Single positivity conditions for spinless fermions on the complete graph of five sites

The c are fermion operators, and n = c†c. There are N particles. Enclose the lowest eigenvalue E₀ of
  (a) H = 2n₁n₂ + 2n₁n₃ + 2n₁n₄ + 2n₁n₅ + 2n₂n₃ + 2n₂n₄ + 2n₂n₅ + 2n₃n₄ + 2n₃n₅ + 2n₄n₅ + (c†₁c₂ + c†₁c₃ + c†₁c₄ + c†₁c₅ + c†₂c₃ + c†₂c₄ + c†₂c₅ + c†₃c₄ + c†₃c₅ + c†₄c₅ + h.c.); N = 3
  (b) H = 4n₁n₂ + 2n₁n₃ + 2n₁n₄ + 2n₁n₅ + 4n₂n₃ + 4n₂n₄ + 4n₂n₅ + 2n₃n₄ + 2n₃n₅ + 2n₄n₅ + (c†₁c₂ − c†₁c₃ − c†₁c₄ − c†₁c₅ + c†₂c₃ + c†₂c₄ + c†₂c₅ − c†₃c₄ − c†₃c₅ − c†₄c₅ + h.c.); N = 3

Bounds are rounded outwards (lower ones down, upper ones up). Percentages come from the rounded numbers as printed.

(a) H is unchanged by complex conjugation and the site permutations (1 2 3 4 5) and (1 2). Average the ground state over the group that these generate, and write ≃ between operators that then have equal means. Then H ≃ 20c†₁c₂ + 20n₁n₂. The aim is to write this as a constant plus positive multiples of operators P with ⟨P⟩ ≥ 0. Below, |A|² is A†A. The standard conditions D, Q and G are A†A for A made of cc, c†c† and c†c, while T1 and T2 are A†A + AA† for ccc and c†cc.

With inequalities on single sites and bonds, the operators are
  P₁ = Σn − 3 ≃ −3 + 5n₁ (mean 0)
  P₂ = (1 − n₁)(1 − n₂) = 1 − n₁ − n₂ + n₁n₂ ≃ 1 − 2n₁ + n₁n₂ (Q)
  P₃ = |n₁(1 − n₂) + c†₁c₂|² = n₁ + n₂ − 2n₁n₂ + (c†₁c₂ + h.c.) ≃ 2n₁ + 2c†₁c₂ − 2n₁n₂
Then H ≃ 12P₁ + 40P₂ + 10P₃ − 4, so E₀ ≥ −4.

Allowing triangles and tetrahedra too, the new operators are
  P₄ = |c₁ + c₂ + c₃ + c₄|² = n₁ + n₂ + n₃ + n₄ + (c†₁c₂ + c†₁c₃ + c†₁c₄ + c†₂c₃ + c†₂c₄ + c†₃c₄ + h.c.) ≃ 4n₁ + 12c†₁c₂
  P₅ = (n₁ + n₂ + n₃ + n₄ − 2)(n₁ + n₂ + n₃ + n₄ − 3) = 6 − 4n₁ − 4n₂ − 4n₃ − 4n₄ + 2n₁n₂ + 2n₁n₃ + 2n₁n₄ + 2n₂n₃ + 2n₂n₄ + 2n₃n₄ ≃ 6 − 16n₁ + 12n₁n₂ (consecutive integers)
Then 3H ≃ 12P₁ + 5P₄ + 5P₅ + 6, so E₀ ≥ 2.

For an upper bound, take the state (unnormalized; a ket lists its sites' occupations, and its own creation operators stand in the order of those sites):
  |11100⟩ − |11010⟩ + |10110⟩ − |01110⟩ on sites 1, 2, 3, 4 and 5, with ⟨c†₁c₂⟩ = ⟨c†₁c₃⟩ = ⟨c†₁c₄⟩ = ⟨c†₂c₃⟩ = ⟨c†₂c₄⟩ = ⟨c†₃c₄⟩ = −1/4, ⟨c†₁c₅⟩ = ⟨c†₂c₅⟩ = ⟨c†₃c₅⟩ = ⟨c†₄c₅⟩ = ⟨n₁n₅⟩ = ⟨n₂n₅⟩ = ⟨n₃n₅⟩ = ⟨n₄n₅⟩ = 0, ⟨n₁n₂⟩ = ⟨n₁n₃⟩ = ⟨n₁n₄⟩ = ⟨n₂n₃⟩ = ⟨n₂n₄⟩ = ⟨n₃n₄⟩ = 1/2
This gives 12·(−1/4) = −3 from the hopping and 12·(1/2) = 6 from the interaction. So ⟨H⟩ = 3.

Hence 2 ≤ E₀ ≤ 3, a gap of 33% of the energy that the trial state gains by hopping (3). Numerically (uncertified) E₀ ≈ 3.0000, so the lower bound has all of the slack.

(b) H is unchanged by complex conjugation and the site permutations (1 3 4 5) and (1 3). Average the ground state over the group that these generate, and write ≃ between operators that then have equal means. Then H ≃ 8c†₁c₂ − 12c†₁c₃ + 16n₁n₂ + 12n₁n₃.

With inequalities on single sites and bonds, the operators are
  P₁ = Σn − 3 ≃ −3 + 4n₁ + n₂ (mean 0)
  P₂ = n₁n₂ (D)
  P₃ = (1 − n₁)(1 − n₂) = 1 − n₁ − n₂ + n₁n₂ (Q)
  P₄ = |n₁(1 − n₂) + c†₁c₂|² = n₁ + n₂ − 2n₁n₂ + (c†₁c₂ + h.c.) ≃ n₁ + n₂ + 2c†₁c₂ − 2n₁n₂
  P₅ = (1 − n₁)(1 − n₃) = 1 − n₁ − n₃ + n₁n₃ ≃ 1 − 2n₁ + n₁n₃ (Q)
  P₆ = |n₁(1 − n₃) − c†₁c₃|² = n₁ + n₃ − 2n₁n₃ − (c†₁c₃ + h.c.) ≃ 2n₁ − 2c†₁c₃ − 2n₁n₃
Then H ≃ 12P₁ + 8P₂ + 16P₃ + 4P₄ + 24P₅ + 6P₆ − 4, so E₀ ≥ −4.

Allowing triangles and tetrahedra too, the new operators are
  P₇ = |n₁(1 − n₂) + 3c†₁c₂|² = n₁ + 9n₂ − 10n₁n₂ + (3c†₁c₂ + h.c.) ≃ n₁ + 9n₂ + 6c†₁c₂ − 10n₁n₂
  P₈ = n₁n₂n₃ + (1 − n₁)(1 − n₂)(1 − n₃) = 1 − n₁ − n₂ − n₃ + n₁n₂ + n₁n₃ + n₂n₃ ≃ 1 − 2n₁ − n₂ + 2n₁n₂ + n₁n₃ (T1)
  P₉ = |c†₁ − c†₂ + c†₃ + c†₄|² = 4 − n₁ − n₂ − n₃ − n₄ + (c†₁c₂ − c†₁c₃ − c†₁c₄ + c†₂c₃ + c†₂c₄ − c†₃c₄ + h.c.) ≃ 4 − 3n₁ − n₂ + 6c†₁c₂ − 6c†₁c₃
  P₁₀ = (n₁ + n₂ + n₃ + n₄ − 2)(n₁ + n₂ + n₃ + n₄ − 3) = 6 − 4n₁ − 4n₂ − 4n₃ − 4n₄ + 2n₁n₂ + 2n₁n₃ + 2n₁n₄ + 2n₂n₃ + 2n₂n₄ + 2n₃n₄ ≃ 6 − 12n₁ − 4n₂ + 6n₁n₂ + 6n₁n₃ (consecutive integers)
  P₁₁ = |c†₁ + c†₃ + c†₄ + c†₅|² = 4 − n₁ − n₃ − n₄ − n₅ − (c†₁c₃ + c†₁c₄ + c†₁c₅ + c†₃c₄ + c†₃c₅ + c†₄c₅ + h.c.) ≃ 4 − 4n₁ − 12c†₁c₃
Then 111H ≃ 784P₁ + 60P₇ + 1044P₈ + 88P₉ + 48P₁₀ + 67P₁₁ + 400, so E₀ ≥ 400/111 ≥ 3.6036.

For an upper bound, fill the orthogonal orbitals (−1, 0, −4, 1, 4), (2, −1, 2, 2, 2) and (1, 0, −1, 1, −1). Then γᵢⱼ = ⟨c†ᵢcⱼ⟩ is the sum of vᵢvⱼ/|v|² over the orbitals v, so γ₁₁ = γ₄₄ = 35/68, γ₂₂ = 1/17, γ₃₃ = γ₅₅ = 65/68, γ₁₂ = γ₂₃ = γ₂₄ = γ₂₅ = −2/17, γ₁₃ = γ₄₅ = 7/68, γ₁₄ = 31/68, γ₁₅ = γ₃₄ = −9/68, γ₃₅ = 1/68. By Wick's theorem, ⟨nᵢnⱼ⟩ = γᵢᵢγⱼⱼ − γᵢⱼ², so ⟨n₁n₂⟩ = ⟨n₂n₄⟩ = 19/1156, ⟨n₁n₃⟩ = ⟨n₄n₅⟩ = 1113/2312, ⟨n₁n₄⟩ = 33/578, ⟨n₁n₅⟩ = ⟨n₃n₄⟩ = 1097/2312, ⟨n₂n₃⟩ = ⟨n₂n₅⟩ = 49/1156, ⟨n₃n₅⟩ = 264/289. This gives 8·(−2/17) − 4·(7/68) − 2·(31/68) − 4·(−9/68) − 2·(1/68) = −30/17 from the hopping and 8·(19/1156) + 4·(1113/2312) + 2·(33/578) + 4·(1097/2312) + 8·(49/1156) + 2·(264/289) = 106/17 from the interaction. So ⟨H⟩ = 76/17 ≤ 4.4706.

Hence 3.6036 ≤ E₀ ≤ 4.4706, a gap of 49% of the energy that the trial state gains by hopping (1.765). Numerically E₀ ≈ 4.4689, so the lower bound has over 99% of the slack.